Free energy of the spin-½ XYZ model on the square-kagome lattice at T = 10

The infinite square-kagome lattice has sites A to F in each cell (x,y). The bonds are A–B, A–C, A–D, A–F(0,−1), B–C(1,0), B–E, B–F(0,−1), C–D, C–E(−1,0), D–E, D–F, E–F and their translates, where a bare letter means cell 0. Each site has Pauli matrices X, Y, Z, and H is the sum of XᵢXⱼ − 2 YᵢYⱼ + 3 ZᵢZⱼ over bonds. Bound f = −T ln tr e^(−H/T) per site.

Bounds are rounded outwards (lower ones down, upper ones up). Gaps and their scale Δ come from the printed numbers, and Δ is rounded up.

Cover the lattice with copies of a tile of N sites. The product of their Gibbs states gives Nf ≤ −T ln tr e^(−H_tile/T) + ⟨cut bonds⟩ (Gibbs–Bogoliubov). For a lower bound, put bonds related by H's symmetries in one class, and divide each coupling in the tile by the share of its class that the tiles keep. H is then the mean of that tiling's symmetric images, and as f is concave in H, Nf is at least the scaled tile's free energy.

The tile 1 = A, 2 = B, 3 = C, 4 = D, 5 = E, 6 = F has the trace e^(1.82) + e^(1.79) + e^(1.54) + e^(1.48) + e^(1.37) + … ≈ 101.8112, and the cut bonds average zero, so f ≤ −7.7052. Scaling 1–3, 3–4, 4–6, 5–6 by 2 makes the trace e^(2.87) + e^(2.67) + e^(2.66) + e^(2.16) + e^(2.02) + … ≈ 174.144, so f ≥ −8.5999.

Now order the sites by y, then x, then letter. Give each a shield, a few earlier sites, and let h be its bonds to earlier sites. By strong subadditivity, f is at least the mean over sites of ⟨h⟩ − T[S(site and shield) − S(shield)]. Each term alone is at least −T ln λmax(R), where R is e^(−h/T) traced over the site.
A has the earlier neighbour F(0,−1), and R = 2.131. Its shield then grows by B(−1,0), E(−1,0), F(1,−1).
B has the earlier neighbours A, F(0,−1), and R has eigenvalues 2.000, 2.176, 2.385, 2.511. Its shield then grows by F(1,−1), B(−1,0).
C has the earlier neighbours A, E(−1,0), B(−1,0), and R has eigenvalues 2.131 (×4), 2.383 (×2), 3.002 (×2). Its shield then grows by B.
D has the earlier neighbours C, A, and R has eigenvalues 2.000, 2.176, 2.385, 2.511. Its shield then grows by B, F(1,−1).
E has the earlier neighbours D, B, and R has eigenvalues 2.000, 2.176, 2.385, 2.511. Its shield then grows by F(1,−1), F(−1,0).
F has the earlier neighbours E, D, and R has eigenvalues 2.000, 2.176, 2.385, 2.511. Its shield then grows by F(−1,0), F(1,−1).
So −(5/3) ln(2.131 × 2.511 × 3.002 × 2.511 × 2.511 × 2.511) gives f ≥ −9.24. The Markov entropy decomposition instead minimizes that mean over density matrices that agree wherever their images under H's symmetries overlap, with shields grown to k sites. Its gap to the best tiling's f ≤ −7.7052 is given relative to Δ = 1.14, the most that the best lower bound lets f lie below −T ln 2.
k | unknown averages | f ≥ | gap/Δ | time
1 | 36 | −8.1723 | 41% | 0.2 s
2 | 39 | −8.1567 | 40% | 0.2 s
3 | 138 | −8.0729 | 32% | 0.3 s
4 | 594 | −8.0669 | 32% | 1 s

These are some uncertified averages in the density matrices that attain those bounds, with a dash where none of them holds the sites.
average | k = 1 | k = 2 | k = 4
⟨XX⟩ on A, B | −0.026 | −0.025 | −0.034
⟨YY⟩ on A, B | 0.244 | 0.234 | 0.201
⟨ZZ⟩ on A, B | −0.204 | −0.210 | −0.197
⟨XX⟩ on A, C | −0.030 | −0.031 | −0.036
⟨YY⟩ on A, C | 0.231 | 0.223 | 0.197
⟨ZZ⟩ on A, C | −0.193 | −0.192 | −0.190
⟨ZZ⟩ on A, B(−1,0) | 0.248 | 0.028 | 0.041
⟨ZZ⟩ on F(0,−1), B(−1,0) | – | −0.089 | −0.010
⟨ZZ⟩ on A, E(−1,0) | 0.248 | 0.453 | 0.041

For comparison, the high-temperature series −T ln 2 − 14T⁻¹ + (76/3)T⁻² + 90T⁻³ is no bound. It is set beside the bounds on f here.
T | k = 3 ≥ | tiles ≤ | series
40 | −28.061 | −27.949 | −28.059
20 | −14.499 | −14.290 | −14.488
10 | −8.073 | −7.705 | −7.988
5 | −5.317 | −4.733 | −4.532
5/2 | −4.440 | −3.556 | 2.480